A strict-correlation bound on the ground state of three electrons hopping on 9 sites of a body-centred cubic lattice

A finite lattice model has three spin-polarized electrons, at most one per site. With coordinates in units of 1/√3, the sites are A (1,0,0), B (2,1,1), C (1,0,2), D (1,2,2), E (0,3,3), F (1,2,4), G (1,4,4), H (2,3,5), J (3,4,6). The Coulomb pair energy 36/r is rounded to w = 36, 31, 22, 19, 18, 14, 14, 13, 11, 11, 10, 8 at squared distances r² = 1, 4/3, 8/3, 11/3, 4, 19/3, 20/3, 8, 32/3, 35/3, 12, 56/3. A trap 4r² around D gives the rounded site energies v = A 11, B 4, C 5, D 0, E 4, F 5, G 11, H 15, J 32. With n_i counting the particles on site i, the Hamiltonian is Ĥ = T + Σ v_i n_i + W, where W is the total repulsion and T hops with amplitude −t = −2 along the bonds AB, BC, BD, DE, EF, EG, FH, GH, HJ. E₀ is its lowest eigenvalue.

Bounds are rounded outwards (lower ones down, upper ones up). Gaps come from the printed numbers.

The pair energies are
   B  C  D  E  F  G  H  J
A 36 31 22 14 14 11 11  8
B    36 36 18 19 14 14 11
C       31 19 22 14 14 10
D          36 31 22 19 13
E             36 36 22 14
F                31 36 18
G                   36 22
H                      36

Upper bounds. Without hopping, a best configuration (list of occupied sites) is ADG, with repulsion 22 + 11 + 22 = 55 and site energy 22, so E₀ ≤ 77. A trial vector from diagonalizing 84 states gives E₀ ≤ 71.76, with ⟨n⟩ = A 0.56, B 0.38, C 0.07, D 0.25, E 0.73, F 0.05, G 0.10, H 0.81, J 0.06 (rounding makes them total 3.01). Gaps are relative to the 5.24 that hopping gains.

Lower bounds. For any potential u, Ĥ = (T + Σ (v_i + u_i) n_i) + (W − Σ u_i n_i). The first part describes free fermions, and is at least the sum of its lowest filled levels, which are rounded down here. The second is classical, and is at least its minimum over the 84 configurations.
1. Take u = 0. The filled levels sum to −1.69 + 2.04 + 3.26 = 3.61. The classical minimum is 36, at AEJ. So E₀ ≥ 39.61 (gap 614%).
2. Take u = −v, which leaves bare hopping. The filled levels sum to −4.58 − 3.47 − 1.75 = −9.80. The classical minimum is 55 + 22 = 77, at ADG (tied with AEH and BEH). So E₀ ≥ 67.20 (gap 87%).
3. Take the mean field of the trial occupations, Σ_{j≠i} w_ij ⟨n_j⟩, rounded and shifted: u = (2, 18, 26, 33, 8, 43, 35, 0, 14). The filled levels sum to 11.56 + 12.55 + 14.64 = 38.75. The classical minimum is 67 − 104 = −37, at CFG. So E₀ ≥ 1.75 (gap 1336%).
4. Maximize over u, which is Kohn–Sham theory with the strictly correlated functional, and round: u = (15, 23, 24, 27, 22, 28, 16, 12, 0). The filled levels sum to 22.63 + 23.73 + 25.45 = 71.81. The classical minimum is 67 − 70 = −3, at ADF (tied with ADG, AFG, AFJ, BEH, BFG, BFJ, CEH and CEJ). So E₀ ≥ 68.81 (gap 56%).

Before u is rounded, mixtures of the free ground states and of the classical minima share one density, A 0.42, B 0.50, C 0.08, D 0.40, E 0.58, F 0.05, G 0.37, H 0.56, J 0.04 (uncertified). The determinant of the filled levels is itself a trial state, with energy at most 75.3. The gap of 2.95 has two sources: the trial vector lies 1.48 above step 4's sum of levels and 1.47 above its classical minimum. Eight of the vector's likeliest configurations are
configuration | repulsion W | Σu | W − Σu above its minimum | probability
BEH | 18 + 14 + 22 = 54 | 57 | 0 | 0.293
AEH | 14 + 11 + 22 = 47 | 49 | 1 | 0.286
ADH | 22 + 11 + 19 = 52 | 54 | 1 | 0.134
ADG | 22 + 11 + 22 = 55 | 58 | 0 | 0.060
CEH | 19 + 14 + 22 = 55 | 58 | 0 | 0.049
BEJ | 18 + 11 + 14 = 43 | 45 | 1 | 0.023
AEJ | 14 + 8 + 14 = 36 | 37 | 2 | 0.021
BDH | 36 + 14 + 19 = 69 | 62 | 10 | 0.019

Changing the hopping, with u optimized anew and each gap relative to that hopping's gain:
t | E₀ ≥, with u = 0 | E₀ ≥, best u | E₀ ≤ | gap
1 | 42.4 | 73.13 | 74.97 | 91%
2 | 39.6 | 68.81 | 71.76 | 56%
8 | 16.6 | 40.87 | 45.73 | 16%
20 | −37.9 | −17.02 | −11.62 | 6.1%
80 | −328.2 | −309.98 | −304.26 | 1.5%